Band bottom of a tetragonal array of quantum dots with space group P4₃2₁2

A particle in the infinite continuum has H = −∇²/(4π²) + V. The cell is spanned by perpendicular vectors of lengths 1, 1 and 1.5. With centres in fractional coordinates, V = −1 in cubes of side 0.28 (parallel to the axes) centred at (0.15, 1/4, 0.7), (1/4, 0.15, 0.3), (1/4, 0.65, 0.45), (0.35, 3/4, 0.05), (0.65, 1/4, 0.55), (3/4, 0.35, 0.95), (3/4, 0.85, 0.8) and (0.85, 3/4, 0.2); and V = 0 elsewhere. Bound its least energy E₀.

Bounds are rounded outwards (lower ones down, upper ones up), and each term in a sum's upper bound is rounded up. Percentage widths come from the printed numbers.

The cubes fill f = 8×0.28³/1.5 ≈ 0.11708 of the cell. So ⟨V⟩ ≈ −0.11708, its variance is σ² ≈ 0.1034, and −1 ≤ E₀ ≤ −0.1170. Wave vectors are listed in the reciprocal basis, so exp(2πi G·r) is periodic for integers G = (h, j, l), and |G|² = h² + j² + (4/9)l². The ground state is periodic, and every wave but the constant has kinetic energy t = |G|² ≥ 4/9. Temple's bound fails, since 4/9 − 1 doesn't exceed ⟨V⟩. Capping all those t at 4/9 lowers H to 4/9 + V minus 4/9 times the projector on the constant. So E is a lower bound if 4/9 + V − E is positive, with harmonic mean at least 4/9. At E = −0.6373 that mean is 1/(0.11708/(4/9 − 0.3627) + 0.88292/(4/9 + 0.6373)) ≈ 0.44475.

The Fourier coefficients are V(G) = V f F S, where F is the product of sin x/x at x = π × side × each Cartesian component of G, and S is the mean of exp(−2πi G·r) over the centres. Let w sum |V(G)|² over a set of equivalent G, so that by Parseval the w total σ². Among the first shells, it vanishes for (0, 0, 1), (1, 0, 0), (0, 0, 2) and (1, 1, 0). Off the constant, H ≥ t − 1, so by the Schur complement any E below −5/9 with Σ w/(t − 1 − E) ≤ ⟨V⟩ − E is a lower bound. Try E = −0.5556, with F and w calculated from unrounded values:

G | count | t | F | S | w | w/(t − 0.4444) ≤
(1, 0, 1) | 8 | 13/9 | 0.827 | −0.185 + 0.185i | 0.00514 | 0.00514
(1, 1, 1) | 8 | 22/9 | 0.724 | −0.189i | 0.00205 | 0.00103
(1, 0, 2) | 8 | 25/9 | 0.688 | −0.238 | 0.00294 | 0.00126
(1, 1, 2) | 8 | 34/9 | 0.603 | 0.655 | 0.01708 | 0.00513

The remaining 0.07619, or 74% of σ², has t ≥ 4 and adds at most 0.02143. The total, 0.03399, is under ⟨V⟩ − E ≥ 0.43852, so E₀ ≥ −0.5556, which beats −0.6373.

Now keep all waves below t = Λ, and write [g] for a function's matrix in them. Schur's bound subtracts ([V²] − [V]²)/(Λ − 1 − E) from [V]. Capping the kinetic energy at Λ replaces [V] by [1/(Λ + V − E)]⁻¹ − Λ + E, since a positive g is at least [1/g]⁻¹. Either way, E is a lower bound if t plus that matrix has no eigenvalue below E.

waves | Λ | Ritz (upper) | Schur | capped | width/(⟨V⟩ − E₀) | time
1 | 4/9 | −0.11 | −0.73 | −0.64 | 2521% | 5 ms
17 | 2 | −0.120 | −0.208 | −0.198 | 371% | 6 ms
45 | 4 | −0.127 | −0.157 | −0.154 | 128% | 9 ms
145 | 76/9 | −0.1362 | −0.1433 | −0.1428 | 31% | 65 ms
375 | 16 | −0.1378 | −0.1404 | −0.1403 | 12% | 0.6 s
1009 | 265/9 | −0.1381 | −0.1393 | −0.1393 | 5.7% | 13 s

So −0.1393 ≤ E₀ ≤ −0.1381. The table's percentages take ⟨V⟩ − E₀ as 0.02102. From 145 waves on, the width falls about as Λ^−1.4. The Ritz state has kinetic energy 0.024, and 16% of its weight in the cubes, which fill 12%.

Second-order perturbation theory has Σw/t ≈ 0.00356 + 0.00084 + 0.00106 + 0.00452, plus at most 0.01905. Its energy, in [−0.1462, −0.1270], isn't placed on either side of E₀ by these bounds.

At other strengths:

V scaled by | ⟨V⟩ | capped, one wave | E₀ from 375 waves
−1 | 0.1171 | 0.0369 | [0.0996, 0.1013]
0.25 | −0.0293 | −0.0527 | [−0.03057, −0.03043]
1 | −0.1171 | −0.6373 | [−0.1403, −0.1378]
4 | −0.4683 | −3.6132 | [−1.036, −0.967]